A two-dimensional donor near a hard hyperbolic hollow

Let r₁ and r₂ be the distances from z = −2 and z = 2 on the axis. An electron is kept to r₁ − r₂ > 1, with ψ = 0 on the boundary and H = −½∇² − 1/r₂, in effective atomic units. Enclose E, the lowest level that is odd in y, in the continuum (y, z) plane.

Bounds are rounded outwards (lower ones down, upper ones up), as are the least and greatest ratios before they are added. Gaps come from the printed numbers.

Removing the wall gives E ≥ −2/9.

With ξ, η = (r₁ ± r₂)/4 and ψ = y f(ξ)g(η), 2r₁r₂(H − ε)ψ/ψ = α(ξ) + β(η), where
  αf = (1 − ξ²)f″ − 3ξf′ − (8εξ² + 4ξ)f,
  βg = (η² − 1)g″ + 3ηg′ + (8εη² − 4η)g.
For positive f and g that vanish at the wall, min α + min β ≥ 0 proves E ≥ ε, and max α + max β ≤ 0 proves E ≤ ε, since (H − ε)ψ/ψ then has one sign (Barta). Write ε = −p²/8. Put t = (ξ − 1)/(ξ + 1) in f and η = 1 − 0.75t in g, with derivatives in t from now on. The form f = e^(−pξ)(ξ + 1)^σ u(t), with σ = 2/p − 1.5, keeps α bounded. When a quotient's numerator and denominator are expanded in t^j(1 − t)^(n − j), it is a weighted mean of the ratios of their coefficients.

At p = 0.997:
  994009αu = −(994009t − 1988018t² + 994009t³)u″ − (1491013.5 − 4946152.892t − 508968.5t²)u′ − (769380.938919 + 506013.5t)u,
  u = 10 + t,
  α = (−9184822.88919 − 883363.046919t + 2955t²)/[994009(10 + t)],
  with ratios −9184822.88919/9940090 ≈ −0.9240, −19253008.825299/20874189 ≈ −0.9223, −10065230.936109/10934099 ≈ −0.9205.
  12βg = −(32t − 12t²)g″ − (48 − 36t)g′ − (59.928108 − 53.892162t + 6.70956075t²)g, and a finite β needs g″(1) = −(3/5)g′(1),
  g = (1 − t)(45 − 22t + 8t² − t³) = 45 − 67t + 30t² − 9t³ + t⁴,
  β = (519.23514 − 252.434334t − 58.98266175t² + 350.6757405t³ − 107.568648t⁴ + 6.70956075t⁵)/[12(45 − 22t + 8t² − t³)],
  with ratios 519.23514/540 ≈ 0.9615, 2343.741366/2436 ≈ 0.9621, 4123.63140225/4440 ≈ 0.9287, 3851.47315125/4092 ≈ 0.9412, 2003.27321175/1908 ≈ 1.0499, 457.6347975/360 ≈ 1.2712.
Since −0.925 + 0.928 > 0, E ≥ −0.12426.

At p = 0.986:
  486098αu = −(486098t − 972196t² + 486098t³)u″ − (729147 − 2375660.512t − 270657t²)u′ − (419211.084792 + 264147t)u,
  u = 9 + t,
  α = (−4502046.763128 − 420873.572792t + 6510t²)/[486098(9 + t)],
  with ratios −4502046.763128/4374882 ≈ −1.0291, −9424967.099048/9235862 ≈ −1.0205, −4916410.33592/4860980 ≈ −1.0114.
  6βg = −(16t − 6t²)g″ − (24 − 18t)g′ − (29.833176 − 26.749764t + 3.2811615t²)g,
  g = (1 − t)(166 − 82t + 31t² − 7t³ + 2t⁴) = 166 − 248t + 113t² − 38t³ + 9t⁴ − 2t⁵,
  β = (999.692784 − 665.218744t + 593.018087t² − 448.869841t³ + 71.3692935t⁴ + 76.4676585t⁵ − 6.562323t⁶)/[6(166 − 82t + 31t² − 7t³ + 2t⁴)],
  with ratios 999.692784/996 ≈ 1.0037, 5332.93796/5484 ≈ 0.9725, 12262.316127/12666 ≈ 0.9681, 15264.870747/15702 ≈ 0.9722, 10626.0726125/11022 ≈ 0.9641, 3916.7320545/4158 ≈ 0.9420, 619.896915/660 ≈ 0.9392.
Since −1.011 + 1.004 < 0, E ≤ −0.12152.

Polynomials fitted to flatten α and β do better, and are checked exactly. Numerical solutions guide the fits and each ε. The ranges are taken at ε ≈ E, and gaps are relative to the free level's binding 2/9.
degree | range of α | range of β | lower | upper | relative gap | seconds
2 | 7.7e-6 | 3.0 | −0.19 | −0.06 | 0.59 | 0.2
3 | 3.9e-7 | 0.12 | −0.1266 | −0.1219 | 0.021 | 0.2
4 | 3.7e-8 | 0.056 | −0.1239 | −0.1220 | 0.0086 | 0.1
6 | 5.7e-10 | 7.8e-4 | −0.122973 | −0.122947 | 1.2e-4 | 0.2
8 | 1.5e-11 | 1.5e-5 | −0.12296034 | −0.12295984 | 2.3e-6 | 0.2
11 | 1.2e-13 | 3.7e-8 | −0.1229600916 | −0.1229600903 | 5.9e-9 | 0.2
α and β approach the separation constants −0.9704 and 0.9704 (uncertified).

Scaling the wall and both foci together:
nucleus's z | lower | upper
1.4 | −0.09412 | −0.09411
1.8 | −0.11270 | −0.11269
2 | −0.12297 | −0.12296
2.8 | −0.16130 | −0.16129